A particle on a graph of seven sites and nine bonds with two leads

A particle hops with amplitude −1 along the bonds 1–2, 2–3, 2–4, 3–4, 3–5, 4–5, 4–6, 5–6, 6–7, and along semi-infinite chains: one at site 4 and one at site 5. The graph's sites have energies ε, and the chains' sites 0. Is the bottom of the spectrum, E₀, a bound state below the band edge −2?
  (a) ε = (0, 1, 0, 0, 1, 1, 0)
  (b) ε = (0, 3, 1, 2, 3, 1, 2)
  (c) ε = (2, 3, 0, 0, 1, 1, 1)
  (d) ε = (0, 0, 0, 0, 0, 0, 0)

Bounds are rounded outwards (lower ones down, upper ones up). Percentages come from the rounded numbers as printed.

(a) No hopping is positive, so for any positive ψ, H minus the ratios Hψ/ψ is a sum of squares. The least ratio is therefore a lower bound, even if ψ is not normalizable. Let ψ change by a factor x with each step out along a chain, where the ratio is then −x − 1/x. With x = 5/12 and ψ = (5, 14, 21, 27, 18, 13, 5), Hψ on the graph is
  −14, 14 − 5 − 21 − 27 = −39, −14 − 27 − 18 = −59, −14 − 21 − 18 − 13 − 45/4 = −309/4, 18 − 21 − 27 − 13 − 15/2 = −101/2, 13 − 27 − 18 − 5 = −37, −13
The least ratio is −103/36 there and −169/60 outside, so E₀ ≥ −103/36 ≥ −2.8612.

For an upper bound, take x = 2/5 and ψ = (1, 3, 5, 6, 4, 3, 1). A chain at site i has the amplitudes ψᵢx, ψᵢx², …, which add ψᵢ²x²/(1 − x²) to the squared norm and −2ψᵢ²x/(1 − x²) to the energy. Over the chains Σψᵢ² = 52, so ⟨H⟩ = [−2(3 + 15 + 18 + 30 + 20 + 24 + 18 + 12 + 3) + 9 + 16 + 9 − 52·(20/21)]/[97 + 52·(4/21)] = −6332/2245 ≤ −2.8204. As that is below −2, the particle binds.

Hence −2.8612 ≤ E₀ ≤ −2.8204, a gap of 5.0% of the trial state's binding energy (2.8204 − 2 = 0.8204). Numerically (uncertified) E₀ ≈ −2.8259, so the lower bound has 87% of the slack.

(b) With x = 1 and ψ = (1, 2, 3, 3, 2, 2, 1), Hψ is
  −2, 6 − 1 − 3 − 3 = −1, 3 − 2 − 3 − 2 = −4, 6 − 2 − 3 − 2 − 2 − 3 = −6, 6 − 3 − 3 − 2 − 2 = −4, 2 − 3 − 2 − 1 = −4, 2 − 2 = 0
The least ratio is −2 there and −2 outside, so E₀ ≥ −2. So nothing binds below the band. Long waves on a chain approach −2, so E₀ = −2.

(c) With x = 4/9 and ψ = (2, 9, 21, 28, 20, 14, 4), Hψ is
  4 − 9 = −5, 27 − 2 − 21 − 28 = −24, −9 − 28 − 20 = −57, −9 − 21 − 20 − 14 − 112/9 = −688/9, 20 − 21 − 28 − 14 − 80/9 = −467/9, 14 − 28 − 20 − 4 = −38, 4 − 14 = −10
The least ratio is −172/63 there and −97/36 outside, so E₀ ≥ −172/63 ≥ −2.7302.

For an upper bound, take x = 4/9 and ψ = (1, 3, 7, 9, 6, 4, 1). Over the chains Σψᵢ² = 117, so ⟨H⟩ = [−2(3 + 21 + 27 + 63 + 42 + 54 + 36 + 24 + 4) + 2 + 27 + 36 + 16 + 1 − 117·(72/65)]/[193 + 117·(16/65)] = −2978/1109 ≤ −2.6853. As that is below −2, the particle binds.

Hence −2.7302 ≤ E₀ ≤ −2.6853, a gap of 6.6% of the trial state's binding energy (2.6853 − 2 = 0.6853). Numerically E₀ ≈ −2.6926, so the lower bound has 84% of the slack.

(d) With x = 4/11 and ψ = (6, 19, 23, 30, 25, 19, 6), Hψ is
  −19, −6 − 23 − 30 = −59, −19 − 30 − 25 = −74, −19 − 23 − 25 − 19 − 120/11 = −1066/11, −23 − 30 − 19 − 100/11 = −892/11, −30 − 25 − 6 = −61, −19
The least ratio is −892/275 there and −137/44 outside, so E₀ ≥ −892/275 ≥ −3.2437.

For an upper bound, take x = 1/3 and ψ = (1, 3, 4, 5, 4, 3, 1). Over the chains Σψᵢ² = 41, so ⟨H⟩ = [−2(3 + 12 + 15 + 20 + 16 + 20 + 15 + 12 + 3) − 41·(3/4)]/[77 + 41·(1/8)] = −2102/657 ≤ −3.1993. As that is below −2, the particle binds.

Hence −3.2437 ≤ E₀ ≤ −3.1993, a gap of 3.7% of the trial state's binding energy (3.1993 − 2 = 1.1993). Numerically E₀ ≈ −3.2043, so the lower bound has 89% of the slack.